Two-electron density-matrix bounds for quartet VCl₂, (9e, 9o)

The model geometry, chosen for the quartet, is linear, with these bond lengths in Å: each V–Cl 2.19. H is the Coulomb Hamiltonian of 9 electrons in the 9 natural orbitals of a ⁴B₁g CASSCF/cc-pVDZ solution, with 24 inner orbitals (7 ag, 1 b₂g, 1 b₃g, 7 b₁u, 4 b₂u, 4 b₃u) kept full. This finite model is defined by its integrals in double precision, and its lower bounds say nothing about the continuum.

Orbitals (D2h labels; main atomic weights):
1 (b₂g), 2 (b₃g): π(V–Cl); Cl 3p 93%
3 (ag): σ(V–Cl); Cl 3p 86%, V 3d 9%
4 (ag): σ on V; V 3d 81%, V 4s 13%
5 (ag), 6 (b₁g): V 3dδ
7 (b₂g), 8 (b₃g): V 3dπ
9 (ag): σ on V; V 4s 70%, V 3d 7%, non-valence 13%

The determinant Φ with occupations |222111000⟩ and unpaired spins up lies at −1862.0759 hartree. E is H's lowest quartet eigenvalue, in millihartree (mEh) from there, and −E will be called the correlation energy. How closely does each positivity condition bound E, and what does it forbid?

Energy bounds are rounded outwards (lower ones down, upper ones up). The gaps and percentages that follow come from the printed numbers, and are rounded down where marked ≥.

⟨H⟩ is linear in the one- and two-electron density matrices (the moments), so its minimum under conditions that every state obeys is a lower bound, here certified in interval arithmetic. The minimizing moments are called the optimum. With annihilators a, occupations n = a†a and their total N, ⟨B†B⟩ ≥ 0 for any linear combination B of monomials aa (D), a†a† (Q) or a†a (G). For aaa (T1) or a†aa (T2), the three-electron terms cancel in ⟨B†B + BB†⟩ ≥ 0. T2′ is ⟨B†B + CC†⟩ ≥ 0, where C is of type a†aa and B adds single annihilators to it. The moments are averaged over the quartet (Ψ's below, too), and obey the sum rules ⟨S²⟩ = 15/4 and ⟨X(N − 9)⟩ = 0 for X = 1 or a†a. So the 9 electrons form 21/2 singlet and 51/2 triplet pairs, as do the 9 holes. The 498 distinct moments fill blocks of these sizes.
operators | Ag | B₁g | B₂g | B₃g
D, Q, spin 0 | 17 | 8 | 10 | 10
D, Q, spin 1 | 8 | 8 | 10 | 10
G, spin 0 | 25 | 16 | 20 | 20
G, spin 1 | 25 | 16 | 20 | 20
T1, spin 1/2 | 64 | 56 | 60 | 60
T1, spin 3/2 | 16 | 24 | 22 | 22
T2, spin 1/2 | 196 | 169 | 182 | 182
T2, spin 3/2 | 80 | 80 | 82 | 82

H couples Φ by V = 25 mEh to a function with occupations |222100110⟩ that lies Δ = 92 above it, so those two alone reach about Δ/2 − √(V² + Δ²/4) = −6.4. Full CI (1,472 ⁴B₁g functions) gives a state Ψ with the leading weights |222111000⟩ 0.927, |222100110⟩ 0.054, |221111001⟩ 0.0051, |122011101⟩ 0.0024, |212011011⟩ 0.0024, |121111101⟩ 0.0012 and occupations 1.993, 1.993, 1.989, 0.995, 0.945, 0.945, 0.062, 0.062, 0.016. Another quartet lies only about 13 mEh higher, so an optimum may resemble a mixture of states more than Ψ. Ψ proves E ≤ −20.378 and is numerically exact, so a lower bound's gap to that is its own slack. Among cheaper upper bounds, CISD (154 functions) gives −18.95, CISDT (610 functions) gives −20.09 and CISDTQ (1,165 functions) gives −20.364, with excitations counted by orbital occupations.

In the ladder, Pauli caps each spin orbital at one electron. An eigenvalue is the least value of a condition's mean square over B with coefficients of norm 1, and the last column has those below −10⁻⁵ of the next two conditions, at each optimum.
conditions | E ≥ | gap | gap over −E | seconds | eigenvalues
D | −3354 | 3333.622 | 16359% | 0.08 | Q −3.4, G −11
D+Pauli | −3264 | 3243.622 | 15917% | 0.1 | Q −1.0, G −5.3
DQ | −723 | 702.622 | 3448% | 0.1 | G −2.6, T1 −0.50
DG | −35.98 | 15.602 | 77% | 0.2 | Q −0.0098, T1 −0.0063
DQG | −33.16 | 12.782 | 63% | 0.3 | T1 −0.0031, T2 −0.087
DQG+T1 | −31.50 | 11.122 | 55% | 0.7 | T2 −0.088, T2′ −0.096
DQG+T2 | −24.00 | 3.622 | 18% | 4.9 | T1 −0.0012, T2′ −0.0028
DQG+T1+T2 | −23.43 | 3.052 | 15% | 5.5 | T2′ −0.0028
DQG+T1+T2′ | −21.587 | 1.209 | 5.9% | 5.6 | –

D alone lets orbital 4 [σ on V] hold 3.20 electrons, and Pauli closes 2.7% of the D gap.

The D+Pauli optimum violates Q, for example on orbitals 1, 2 [π(V–Cl)]. For B = a†₁↑a†₂↑, B†B = (1−n₁↑)(1−n₂↑) = 1 − n₁↑ − n₂↑ + n₁↑n₂↑ has the rounded mean 0.000 in Ψ, but −0.988 in that optimum. In all, Q closes 78% of the D+Pauli gap. Imposing this inequality alone gives E ≥ −3193, or 2.8% of the gain from Q. All of Q on these 2 orbitals gives E ≥ −3099, or 6.5% of that gain.

The DQ optimum violates G, for example on orbitals 4 [σ on V], 8 [V 3dπ] and 9 [σ on V]. Take B₁ = a†₄↑a₈↑ and B₂ = a†₉↑a₈↑.
rounded mean of | Ψ | DQ
B₁†B₁ = (1−n₄↑)n₈↑ = n₈↑ − n₄↑n₈↑ | 0.012 | 0.061
B₂†B₂ = n₈↑(1−n₉↑) = n₈↑ − n₈↑n₉↑ | 0.030 | −0.060
B₁†B₂ = −n₈↑a†₉↑a₄↑ | 0.002 | 0.439
The last column's −0.060 for B₂ is already impossible, and the cross term makes it worse. For B = B₁ − B₂, ⟨B†B⟩ = 0.061 − 0.060 − 2×0.439 = −0.877, against 0.038 in Ψ. In all, G closes 98% of the DQ gap. Imposing this 2×2 block alone gains next to nothing. All of G on these 3 orbitals gives E ≥ −719, or 0.6% of the gain from G.

The DG optimum violates Q, for example on orbital 1 [π(V–Cl)]. For B = a†₁↑a†₁↓, B†B = (1−n₁↑)(1−n₁↓) = 1 − n₁↑ − n₁↓ + n₁↑n₁↓ has the rounded mean 0.000 in Ψ, but −0.006 in that optimum. In all, Q closes 18% of the DG gap. Imposing this inequality alone gives E ≥ −35.80, or 6.4% of the gain from Q.

The DQG optimum violates T1, for example on orbitals 3 [σ(V–Cl)] and 4, 9 [σ on V]. For B = a₉↑a₄↑a₃↑ (braces are anticommutators), {B†, B} = n₃↑n₄↑n₉↑ + (1−n₃↑)(1−n₄↑)(1−n₉↑) = 1 − n₃↑ − n₄↑ − n₉↑ + n₃↑n₄↑ + n₃↑n₉↑ + n₄↑n₉↑ has the mean 0.001 in Ψ, but −0.003 in that optimum. In all, T1 closes 13% of the DQG gap. Imposing this inequality alone gives E ≥ −32.95, or 13% of the gain from T1. All of T1 on these 3 orbitals gives E ≥ −32.80, or 22% of that gain.

The DQG optimum violates T2, for example on orbitals 4 [σ on V], 5, 6 [V 3dδ] and 7, 8 [V 3dπ]. Take B₁ = a†₄↑a₈↑a₇↑, B₂ = a†₄↓a₆↓a₅↑, B₃ = a†₄↓a₆↑a₅↓ and B₄ = a†₄↑a₆↑a₅↑, with {B₁†, B₂} = {B₁†, B₃} = 0.
rounded mean of | Ψ | DQG
{B₁†, B₁} = (1−n₄↑)n₇↑n₈↑ + n₄↑(1−n₇↑)(1−n₈↑) = n₄↑ − n₄↑n₇↑ − n₄↑n₈↑ + n₇↑n₈↑ | 0.477 | 0.344
{B₂†, B₂} = (1−n₄↓)n₅↑n₆↓ + n₄↓(1−n₅↑)(1−n₆↓) | 0.185 | 0.132
{B₃†, B₃} = (1−n₄↓)n₅↓n₆↑ + n₄↓(1−n₅↓)(1−n₆↑) | 0.185 | 0.132
{B₄†, B₄} = (1−n₄↑)n₅↑n₆↑ + n₄↑(1−n₅↑)(1−n₆↑) | 0.186 | 0.104
{B₁†, B₄} = [(1−n₄↑) + n₄↑]a†₇↑a†₈↑a₆↑a₅↑ = a†₇↑a†₈↑a₆↑a₅↑ | −0.076 | −0.081
{B₂†, B₃} = [(1−n₄↓) + n₄↓]a†₅↑a†₆↓a₆↑a₅↓ = a†₅↑a†₆↓a₆↑a₅↓ | 0.157 | 0.077
{B₂†, B₄} = −[n₅↑ + (1−n₅↑)]a†₄↑a†₆↓a₆↑a₄↓ = −a†₄↑a†₆↓a₆↑a₄↓ | −0.156 | −0.105
{B₃†, B₄} = −[n₆↑ + (1−n₆↑)]a†₄↑a†₅↓a₅↑a₄↓ = −a†₄↑a†₅↓a₅↑a₄↓ | −0.156 | −0.105
For B = B₁ + 2B₂ + 2B₃ + 4B₄, the last column gives ⟨B†B + BB†⟩ = 0.344 + 4×0.132 + 4×0.132 + 16×0.104 − 8×0.081 + 8×0.077 − 16×0.105 − 16×0.105 = −0.328, against 0.589 in Ψ. In all, T2 closes 72% of the DQG gap. Imposing this 4×4 block alone gives E ≥ −32.96, or 2.2% of the gain from T2. All of T2 on these 5 orbitals gives E ≥ −29.11, or 44% of that gain.

T2 closes 73% of the DQG+T1 gap. Its eigenvalue −0.088 at that optimum belongs to B = 0.38 a†₇↑a₆↑a₅↑ + 0.33 n₅↑a₈↑ + 0.33 n₆↑a₈↑ − 0.26 n₄↑a₈↑ − 0.26 n₇↑a₈↑ + …

T2′ closes 60% of the DQG+T1+T2 gap. Its eigenvalue −0.0028 at that optimum belongs to B = 0.89 a₉↑ + 0.22 a†₉↓a₄↓a₄↑ + 0.16 a₄↑ − 0.12 a₃↑ + …

The optima's moments, here and above, are uncertified. In this selection, n with no arrow counts both spins, and S is an orbital's spin.
rounded mean of | Ψ | DQG+T1+T2′ | DQG+T1 | DQG | DQ
n₁, n₂ | 1.993 | 1.992 | 1.990 | 1.989 | 1.053
n₃ | 1.989 | 1.988 | 1.988 | 1.985 | 1.211
n₄ | 0.995 | 0.956 | 0.740 | 0.741 | 0.961
n₅, n₆ | 0.945 | 0.928 | 0.773 | 0.772 | 1.000
n₇, n₈ | 0.062 | 0.100 | 0.363 | 0.365 | 0.947
n₉ | 0.016 | 0.018 | 0.019 | 0.022 | 0.828
a†₉↑a†₉↓a₃↓a₃↑ | −0.027 | −0.029 | −0.038 | −0.044 | −0.035
a†₇↑a†₇↓a₁↓a₁↑ | −0.017 | −0.018 | −0.020 | −0.022 | −0.047
S₅·S₆ | 0.236 | 0.224 | 0.116 | 0.116 | 0.000
S₄·S₅ | 0.234 | 0.224 | 0.158 | 0.158 | −0.009

So −21.587 ≤ E ≤ −20.378. CISD provably holds at least 18.95/33.16 ≥ 57.1% of the correlation energy by DQG, and 18.95/21.587 ≥ 87.7% by DQG+T1+T2′.